Delsarte–Yudin bounds for 44 particles on the sphere S² with the soft-core repulsion 1/(1 + (r/1.5)⁶)

N = 44 classical particles lie on the unit sphere in ℝ³, and r is the chord between two. The energy E sums 1/(1 + (r/1.5)⁶) over all 946 pairs, and E₀ is its minimum. Particles may coincide.

Bounds are rounded outwards (lower ones down, upper ones up). Gaps and the slack on the trial come from the printed bounds, and shares of the slack are rounded so that they add up.

Write 1/(1 + (r/1.5)⁶) as f(t), with t = x·y = 1 − r²/2. The zonal polynomials of S² are P₁ = t, P₂ = (3t² − 1)/2, P₃ = (5t³ − 3t)/2, P₄ = (35t⁴ − 30t² + 3)/8, P₅ = (63t⁵ − 70t³ + 15t)/8, … By the addition theorem, each structure factor S_k = 1 + (1/22) Σ_pairs P_k(t) is a sum of squares. For h = Σ c_k P_k,
E = 968 c₀ − 22 h(1) + Σ_pairs (f − h) + 22 Σ_(k≥1) c_k S_k,
so E₀ ≥ 968 c₀ − 22 h(1) if h ≤ f and c₁, c₂, … ≥ 0. Numerically f = 0.597 + 0.520 P₁ − 0.00657 P₂ − 0.114 P₃ − 0.0234 P₄ + 0.0195 P₅ + 0.0105 P₆ + … The negative P₂ term rules out h = f.

Linear programs find h, and interval arithmetic proves h ≤ f. The dual optimum (uncertified) gives a particle w partners at each contact point t, and its first negative S_k shows the least degree worth trying next.
degree | t (w) with w ≥ 0.01 | f(t) | lower bound | next S_k ≤ −0.002 (k ≤ 30) | seconds
1 | −0.417 (31), 1 (12) | 0.334, 1 | 490.70 | – | 0.02

The best of 300 descents puts the particles on 3 sites, to within r = 0.02: 2 sites holding 15 and 1 site holding 14. Pairs of sites lie at t = −0.521 (×1), −0.489 (×2). Its S_k start 0.010, 11, 27, 6.2, 12, 24. Its verified energy gives 490.70 ≤ E₀ ≤ 492.31. Random positions average 564.66, so the correlation energy (the amount that the upper bound saves) is 72.35. Relative to the correlation energy, the gap is 2.2% at degree 1.

A short certificate is exactly
h = 0.5295 + 0.47 P₁,
with h ≤ f proved on 9 subintervals. It has h(1) = 0.9995 against f(1) = 1, so E₀ ≥ 490.56. Its slack on the trial is 1.75. From unrounded values, S₁ supplies 6.2% of that. The table shares out the rest, assigning the trial's pairs to the nearest local minimum of f − h.
t | P₁ | f | h | pairs | share of slack
−0.418 | −0.418 | 0.3331 | 0.3330 | 645 | 85.1%
1 | 1 | 1.0000 | 0.9995 | 301 | 8.7%

The same h gives E₀ ≥ 0.26475N² − 0.49975N for every N.
N | lower | trial's sites × occupancy | upper
42 | 446.02 | 2×11 + 2×10 | 447.87
43 | 468.03 | 3×11 + 1×10 | 469.92
44 | 490.56 | 2×15 + 1×14 | 492.31
45 | 513.63 | 1×12 + 3×11 | 515.69
46 | 537.22 | 2×12 + 2×11 | 539.40

Must particles come close? If all pairs have r ≥ r₀, h ≤ f is only needed there, and degree 30 gives E ≥ 490.73 for r₀ = 0.02, E ≥ 490.86 for r₀ = 0.05 and E ≥ 492.70 for r₀ = 0.1. The last exceeds the upper bound, so every ground state has a pair with r < 0.1.